The Neumann gap of a polyomino of 16 squares

· · · A · · ·
· B C D E · ·
· · · F · · ·
· · G H I J ·
K L M · · N O
· P · · · · ·

With ∂ψ/∂n = 0 on the boundary of these 16 unit squares, the continuum −∇² has λ₁ = 0. Bound λ₂. How good are the upper bounds from its area and moments?

Bounds are rounded outwards (lower ones down, upper ones up). Widths and ratios come from the printed bounds.

Let m be the mean of ψ on a square. Over adjacent pairs, Σ(m − m′)² ≤ ∫|∇ψ|², and the variance within the squares is at most ∫|∇ψ|²/π². Adding the variances between and within them gives 1/λ₂ ≤ 1/a + 1/π², where a is the gap of the squares' graph Laplacian.

The graph is a tree. Join every pair of squares by its path. By Cauchy–Schwarz, 16/a is at most the largest total length of the paths through one link.

link | smaller side | sizes | each side's summed distances to it | total length
FH | ABCDEF | 6, 10 | 10, 24 | 6×10 + 10×10 + 6×24 = 304
GH | GKLMP | 5, 11 | 9, 26 | 5×11 + 11×9 + 5×26 = 284
DF | ABCDE | 5, 11 | 5, 34 | 5×11 + 11×5 + 5×34 = 280
GM | KLMP | 4, 12 | 5, 37 | 4×12 + 12×5 + 4×37 = 256
HI | IJNO | 4, 12 | 6, 30 | 4×12 + 12×6 + 4×30 = 240
LM | KLP | 3, 13 | 2, 49 | 3×13 + 13×2 + 3×49 = 212
IJ | JNO | 3, 13 | 3, 42 | 3×13 + 13×3 + 3×42 = 204
JN | NO | 2, 14 | 1, 55 | 2×14 + 14×1 + 2×55 = 152
CD | BC | 2, 14 | 1, 47 | 2×14 + 14×1 + 2×47 = 136
NO | O | 1, 15 | 0, 69 | 15 + 69 = 84
KL | K | 1, 15 | 0, 63 | 15 + 63 = 78
LP | P | 1, 15 | 0, 63 | 15 + 63 = 78
BC | B | 1, 15 | 0, 61 | 15 + 61 = 76
AD | A | 1, 15 | 0, 49 | 15 + 49 = 64
DE | E | 1, 15 | 0, 49 | 15 + 49 = 64

So a ≥ 1/19 and λ₂ ≥ 0.0523. The Laplacian has the diagonal (1, 1, 2, 4, 1, 2, 2, 3, 2, 2, 1, 3, 2, 2, 1, 1). With 0.0858 taken off it, the pivots are 0.914, 0.914, 0.820, 1.60, 0.290, −0.056, 1.91, 20.2, 1.86, 1.38, 0.914, 1.82, 0.828, 1.19, 0.073, 9.4×10⁻⁵. Only F's is negative, so a > 0.0858 and λ₂ ≥ 0.0850. From above, try a bilinear ψ with these corner values:

  ·   ·   · −18 −18   ·   ·   ·
  · −21 −19 −17 −16 −15   ·   ·
  · −21 −19 −13 −12 −15   ·   ·
  ·   ·   9   2  −1   1   1   ·
 23  21  14   9   2   1   1   1
 23  21  18  15   ·   1   1   1
  ·  21  22   ·   ·   ·   ·   ·

Summed from A to P, ∫|∇ψ|² = (16 + 24 + 136 + 102 + 46 + 1036 + 436 + 316 + 24 + 0 + 24 + 190 + 250 + 0 + 0 + 46)/6 = 441, ∫ψ² = (10720 + 14412 + 10468 + 7620 + 7588 + 1810 + 2818 + 478 + 30 + 36 + 17436 + 12412 + 7180 + 36 + 36 + 15148)/36 = 9019/3 and ∫ψ = 1. Without its mean, ψ gives λ₂ ≤ 0.147. On triangles of diameter h, Crouzeix–Raviart elements with Liu's correction, and conforming linear ones, give these lower and upper bounds:

h | edges | lower | upper | width/upper | time
1 | 113 | 0.103 | 0.149 | 31% | 9 ms
1/2 | 418 | 0.113 | 0.132 | 14% | 20 ms
1/4 | 1604 | 0.1182 | 0.1254 | 5.7% | 40 ms
1/8 | 6280 | 0.1202 | 0.1231 | 2.4% | 0.2 s (also bounding λ₃ to λ₆)

From the picture's lower left corner, the centroid is (53/16, 45/16), the variances of x and y are 2101/768 and 1669/768, and their covariance is 31/256. So 4x + y, less its mean, gives λ₂ ≤ 0.363, which is 2.9 times the table's 0.1231. The disc of equal area (Szegő–Weinberger) gives 1.8412²π/16 ≤ 0.666, or 5.4 times.